Stark shift of methyldisulfane at 80 kV/cm

Treat methyldisulfane (SMILES CSS), with the dihedral C–S–S–H near 90°, as a rigid rotor with principal axes a, b and c, ignoring nuclear spin and any torsion or inversion (whose tunnelling can average away a component of a real dipole). Its calculated dipole (B3LYP/def2-SVPD) is 1.04 D along the a axis, 1.23 D along the b axis and 0.77 D along the c axis. With no angular momentum about the field, a state is a function of the field's direction n = (x, y, z) in the frame (a, b, c). In GHz, with its rounded rotational constants, a coupling of 0.5034 per D·kV/cm and L = −i n×∇ on the unit sphere,

H = 16.5 L_x² + 4.26 L_y² + 3.55 L_z² − 41.9x − 49.5y − 31z.

Bound its lowest eigenvalue E, and how well 80 kV/cm orients the dipole. All claims are about this model, not about experiment.

Bounds, including derived ones and any figure marked "at least", are rounded outwards (lower ones down, upper ones up), and the field term's minimum is rounded down. Gaps and percentages come from the printed bounds.

The field term alone gives E ≥ −71.8809. To use the kinetic energy, take Barta's bound E ≥ min Hψ/ψ with ψ = exp(k·n). The linear part of this local energy is (7.81k_x − 41.9)x + (20.05k_y − 49.5)y + (20.76k_z − 31)z, and the rest is −16.5(n×k)_x² − 4.26(n×k)_y² − 3.55(n×k)_z². Cancelling the linear part, with k ≈ (5.36, 2.47, 1.49), proves E ≥ −256, worse than before. The better choice k = (1.2, 1, 0.62) has

Hψ/ψ ≈ −32.528x − 29.45y − 18.129z − 5.188x² + 8.52xy + 6.339xz − 11.455y² + 20.46yz − 22.634z².

Add 28.76(x² + y² + z² − 1), which is zero, and complete the squares:

23.57(x + 0.1807y + 0.1345z − 0.69)² + 16.54(y + 0.584z − 0.7128)² + 0.05936(z + 0.09449)² − 48.382.

Done in exact fractions, this gives E ≥ −48.39.

From above, k = (1.7, 1.3, 0.8) has |⟨n⟩| = coth 2|k| − 1/(2|k|) = 0.781371, with |k| = 2.28473, and energy (0.781371/2.28473)(3.905·1.7² + 10.025·1.3² + 10.38·0.8² − 41.9·1.7 − 49.5·1.3 − 31·0.8). Hence E ≤ −42.92.

For a convergent ladder, keep the spherical harmonics up to J, and within the rest replace the field term by its minimum, about −71.8809. That lowers H and leaves only shell J + 1 coupled; higher shells lie above 3.55(J + 2)(J + 3) − 71.8809. At J = 0 the coupled levels solve E = −41.9²/[3(−64.07 − E)] − 49.5²/[3(−51.83 − E)] − 31²/[3(−51.12 − E)], and the bound is the least of all these.

J | lower | Ritz (upper) | gap/|E| | time
0 | −80 | 0 | 185% | 4 ms
1 | −63 | −34 | 67% | 4 ms
2 | −46.4 | −42.0 | 10% | 5 ms
3 | −43.46 | −43.22 | 0.55% | 6 ms
4 | −43.3327 | −43.3234 | 0.021% | 7 ms
5 | −43.32899 | −43.32873 | 0.00060% | 8 ms
6 | −43.328905 | −43.328900 | 1.2×10⁻⁵% | 10 ms
7 | −43.328904 | −43.328903 | 2.3×10⁻⁶% | 10 ms

So the exponentials miss E by 12% from below and 0.94% from above, and the ladder passes them at J = 2 and J = 3. Second-order perturbation theory, −(41.9²/7.81 + 49.5²/20.05 + 31²/20.76)/3 = −131.1, is too low by at least 87. Harmonic libration about the field, with quanta 23.21 and 42.01, gives half their sum less 71.8809, or −39.27, too high by at least 4.0. Taken alone, the dipole along a gives [−25.831, −25.830], the dipole along b gives [−23.806, −23.805] and the dipole along c gives [−11.445, −11.444]; their sum is too low by at least 17.

E is concave in the field, and its slope against the relative field is −√(41.9² + 49.5² + 31²)⟨cos⟩, for the angle between dipole and field. At 79.2 and 80.8 kV/cm it is at least −42.77557 and −43.88309, against at most −43.3289 midway. So (−42.77557 + 43.3289)/0.01 ≤ √(41.9² + 49.5² + 31²)⟨cos⟩ ≤ (−43.3289 + 43.88309)/0.01, and for methyldisulfane ⟨cos⟩ lies in [0.7697, 0.7710]. The last Ritz state has ⟨n⟩ = (0.561, 0.466, 0.285), uncertified, for a dipole along (0.583, 0.689, 0.431). The next eigenvalue of this H, 7.81 above E without a field, lies in [−19.84025, −19.84024] by the last row's matrices, which is 23.4886 to 23.4887 above it.

Gaps and ratios use the printed bounds unless stated. Intermediate decimals and uncertified values are each rounded from full precision. The comparisons with E use the table's best bounds, which are tighter than the worked exponentials'.